Cutting a C₂₁H₁₅ radical with four hexagons into fragments: lower bounds in the extended Hubbard model

The molecule is C₂₁H₁₅, with the SMILES C=C1C=CC(=CC2=CC3=CC=CC4=C3C(=C2)[CH]C=C4)C=C1. Its 21 carbons, numbered in that order, have one π orbital each, and the 24 bonds are 1–2–…–16, 17–18–19, 20–21, 2–21, 5–20, 7–16, 9–14, 13–19 and 15–17. The Hamiltonian is H = −t Σ hᵢⱼ + U Σ nᵢ↑nᵢ↓ + V Σ (nᵢ − 1)(nⱼ − 1), where hᵢⱼ = Σσ (c†ᵢσ cⱼσ + h.c.) hops along a bond. Here t = 1, U = 3 and V = 0.5 on the bonds, so energies are in units of t.

We bound E₀, the lowest energy of this finite lattice model with 21 π electrons, using interacting pieces of at most six atoms.

Bounds are rounded outwards (lower ones down, upper ones up). Gaps and percentages come from the printed numbers.

From above, the best determinant found gives −15.601 and a matrix-product state of bond dimension 300 gives E₀ ≤ −17.265, with a hopping energy of −25.7. For a lower bound, put xᵢ = nᵢ − 1 and qᵢ = xᵢ²/2. Since Σxᵢ = 0, the on-site terms equal 3Σqᵢ. If H is cut into pieces, E₀ is at least the sum of their lowest eigenvalues, each taken over all electron numbers N and spins S (Anderson's bound).

Start with the bonds. Each term is shared equally among those of the 24 pieces that contain it. Like pieces share a row.

piece | how many | N, S | energy ≥
−h₁₂ + 3q₁ + q₂ + (1/2)x₁x₂ | 1 | 2, 0 | −1.386001
−h₂₃ + q₂ + (3/2)q₃ + (1/2)x₂x₃ | 14 | 2, 0 | −1.659853
−h₃₄ + (3/2)(q₃ + q₄) + (1/2)x₃x₄ | 6 | 2, 0 | −1.561553
−h₉,₁₄ + q₉ + q₁₄ + (1/2)x₉x₁₄ | 3 | 2, 0 | −1.765565

So E₀ ≥ −1.386001 − 14×1.659853 − 6×1.561553 − 3×1.765565 = −39.289956. The pieces' ground states disagree: ⟨q₂⟩ is 0.162 in {1, 2} but 0.204 in {2, 21} (the symmetry-averaged trial state has 0.171). Moving a little of a term to the piece where it contributes the higher energy raises the sum.

The next table tunes the shares, then adds a free-electron piece that spans the whole graph (its minimum is −Σ|one-electron levels|), and then lets overlapping pieces trade terms Sᵢ·Sⱼ, xᵢxⱼ and longer hops that cancel in the sum. A piece that lies inside a larger one is dropped. A linking piece is a bond that those rings miss, with its neighbours if that makes at most six.

pieces | how many | atoms in each | equal | tuned | free piece | trades | gap/hopping energy | seconds
bonds | 24 | 2 | −39.29 | −39.24 | −25.84 | −25.84 | 33% | 2.6
stars (an atom and its neighbours) | 20 | 3–4 | −23.21 | −20.35 | −20.34 | −20.11 | 11% | 4.5
connected triples | 34 | 3 | −25.74 | −23.63 | −21.96 | −21.89 | 18% | 6.1
hexagons with linking pieces | 7 | 4–6 | −21.94 | −20.66 | −20.01 | −19.63 | 9.2% | 16
connected sets of four | 53 | 4 | −25.56 | −20.02 | −20.02 | −19.26 | 7.8% | 33
bonds with all their neighbours | 23 | 4–6 | −22.85 | −19.50 | −19.50 | −18.56 | 5.0% | 40

For the bonds with all their neighbours, the three steps remove 60%, 0% and 17% of the equal shares' gap. The connected sets of four end above the hexagons with linking pieces, although the latter have up to six atoms.

Here is a whole certificate on the hexagons with linking pieces, with the shares from the column “free piece” rounded. Copies are images under the symmetries of H. A piece's slack is its mean in the symmetry-averaged trial state less its bound.

piece | copies | N, S | energy ≥ | slack
−h₁₂ − 0.6(h₂₃ + h₂,₂₁) + 3q₁ + 2.5q₂ + 0.5x₁x₂ + 0.1(x₂x₃ + x₂x₂₁) | 1 | 3, 1/2 or 5, 1/2 | −1.766 | 0.096
−0.4(h₂₃ + h₂,₂₁ + h₄₅ + h₅,₂₀) − (h₃₄ + h₂₀,₂₁) + 0.5q₂ + 3(q₃ + q₄ + q₂₀ + q₂₁) + 0.4q₅ + 0.4(x₂x₃ + x₂x₂₁) + 0.5(x₃x₄ + x₂₀x₂₁) + 0.3(x₄x₅ + x₅x₂₀) | 1 | 6, 0 | −2.895 | 0.327
−0.5(h₄₅ + h₅,₂₀) − 0.8h₅₆ + 2.8q₅ + 1.5q₆ + 0.2(x₄x₅ + x₅x₂₀) + 0.3(x₅x₆ + x₆x₇) | 1 | 5, 1/2 | −1.438 | 0.191
−0.1h₅₆ − 0.8h₆₇ − 0.5(h₇₈ + h₇,₁₆) − 0.2q₅ + 1.5q₆ + 3.5q₇ + 0.5(q₈ + q₁₆) + 0.2(x₅x₆ + x₆x₇) + 0.5(x₇x₈ + x₇x₁₆) | 1 | 4, 1 or 6, 1 | −1.380 | 0.274
−0.3(h₇₈ + h₇,₁₆ + h₉,₁₄ + h₁₄,₁₅) − 0.5(h₈₉ + h₁₅,₁₆) − 0.5q₇ + 2.5(q₈ + q₁₆) + 1.8(q₉ + q₁₄ + q₁₅) + 0.5(x₈x₉ + x₁₅x₁₆) + 0.3(x₉x₁₄ + x₁₄x₁₅) | 1 | 6, 0 | −1.467 | 0.635
−0.5h₉,₁₀ − 0.1h₉,₁₄ − (h₁₀,₁₁ + h₁₁,₁₂) − 0.6h₁₂,₁₃ − 0.2h₁₃,₁₄ + 1.2q₉ + 3(q₁₀ + q₁₁ + q₁₂) + 1.5q₁₃ + 0.6q₁₄ + 0.5(x₉x₁₀ + x₁₀x₁₁ + x₁₁x₁₂ + x₁₂x₁₃) + 0.2x₉x₁₄ + 0.25x₁₃x₁₄ | 2 | 6, 0 | −2.540 | 0.382
−0.1(h₄₅ + h₅₆ + h₅,₂₀) − 0.2(h₆₇ + h₇₈ + h₇,₁₆) − 0.5(h₈₉ + h₉,₁₀ + h₁₅,₁₆ + h₁₅,₁₇) − 0.6(h₉,₁₄ + h₁₃,₁₄ + h₁₄,₁₅) − 0.4(h₁₂,₁₃ + h₁₃,₁₉) | 1 | free | −6.080 | 0.552

So E₀ ≥ −1.766 − 2.895 − 1.438 − 1.380 − 1.467 − 2×2.540 − 6.080 = −20.106. The slacks of all copies add up to 2.839, which is this certificate's gap up to rounding, and 27% of that lies in the piece on {9, 10, 11, 12, 13, 14} and its image. The best entry in the table of all the cuts gives −18.56 ≤ E₀ ≤ −17.265.